The mean repulsion in the lowest ¹Pᵉ level of Fe²²⁺, from bounds on energies

Fe²²⁺ has four electrons around a clamped point nucleus of charge Z = 26. In the continuum, H = Σᵢ(pᵢ²/2 − 26/rᵢ) + Σᵢ<ⱼ 1/rᵢⱼ hartree. The sector ¹Pᵉ has spin 0, L = 1 and even parity, with multiplets at E₁ ≤ E₂ ≤ …. Enclose the mean of A = Σᵢ<ⱼ 1/rᵢⱼ in the exact state at E₁.

Bounds are rounded outwards (lower ones down, upper ones up), with the last percentage rounded down. Widths and that percentage come from the printed numbers.

Let E(s) be the lowest ¹Pᵉ level of H + sA. Using the exact state as a trial function for it gives E(s) ≤ E₁ + s⟨A⟩. So an upper bound on E₁ and a lower bound on E(s) confine ⟨A⟩, from below if s > 0 and from above if s < 0. With 320 Gaussians exp(−Σ aᵢⱼ rᵢ·rⱼ) times one component of u × v, with u and v linear in the rᵢ, projected on ¹Pᵉ, E₁ ≤ −762.85859. That state has ⟨A⟩ = 34.307, which isn't a bound. A separate calculation gives E₁ ≥ −762.868 and E₂ ≥ −749.514.

The free step is s = −1, where the sector begins with 1s²2p3p at −798.056. It gives ⟨A⟩ ≤ 35.198. For comparison, unscreened orbitals (1s²2p3p) have, in Slater integrals, F⁰(1s,1s) + 2F⁰(1s,2p) − G¹(1s,2p)/3 + 2F⁰(1s,3p) − G¹(1s,3p)/3 + F⁰(2p,3p) − F²(2p,3p)/5 − G⁰(2p,3p) + G²(2p,3p)/5 ≈ (5/8 + 118/243 − 112/6561 + 1783/8192 − 297/65536 + 0.09394 − 2022/390625 − 0.009909 + 0.002265)Z ≈ 1.3878Z = 36.083.

Smaller steps need Temple's inequality, and so a lower bound ρ on the second level of H + sA. For s > 0, A ≥ 0 lets ρ stay at −749.514. For s < 0, H + sA = (1 − |s|)H + |s|(H − A), so ρ = −749.514(1 − |s|) − 798.056|s| will do. We reoptimize the Gaussians for each s, and use the form of the inequality that weights the residual by inverse kinetic energy, in ball arithmetic. The sixth column is the width of E(s)'s enclosure divided by the size of s.
s | ρ | E(s) ≤ | E(s) ≥ | ⟨A⟩ | width per step | seconds
−0.2 | −759.223 | −769.75569 | −769.76628 | ≤ 34.539 | 0.053 | 220
−0.05 | −751.942 | −764.57616 | −764.58541 | ≤ 34.537 | 0.19 | 210
−0.02 | −750.485 | −763.54509 | −763.55407 | ≤ 34.774 | 0.45 | 220
0.02 | −749.514 | −762.17282 | −762.18282 | ≥ 33.788 | 0.50 | 200
0.05 | −749.514 | −761.14551 | −761.15655 | ≥ 34.040 | 0.22 | 210
0.2 | −749.514 | −756.03317 | −756.05387 | ≥ 34.023 | 0.10 | 210

The best steps are 0.05 and −0.05, so 34.040 ≤ ⟨A⟩ ≤ 34.537, a width of 1.4% of 34.307. At s = 0 the same inequality gives E₁ ≥ −762.86799, a width of only 0.0094. The upper bounds at s = 0 and ±0.2 bend as −0.90s², so a step costs about 0.90|s| + 0.0094/|s|. That is least at |s| = 0.10, where the two sides add up to 0.37, against the actual 0.50.

With −762.86799 ≤ E₁ ≤ −762.85859, the virial theorem 2E₁ = ⟨A⟩ − 26⟨Σ1/rᵢ⟩ puts ⟨Σ1/rᵢ⟩ in [59.990, 60.011], against 61.39 without repulsion. By Jensen's inequality the mean distance between two electrons is at least 6/34.537 ≥ 0.173, and the trial state's is 0.362. The unscreened 36.083 is at least 4.4% too high.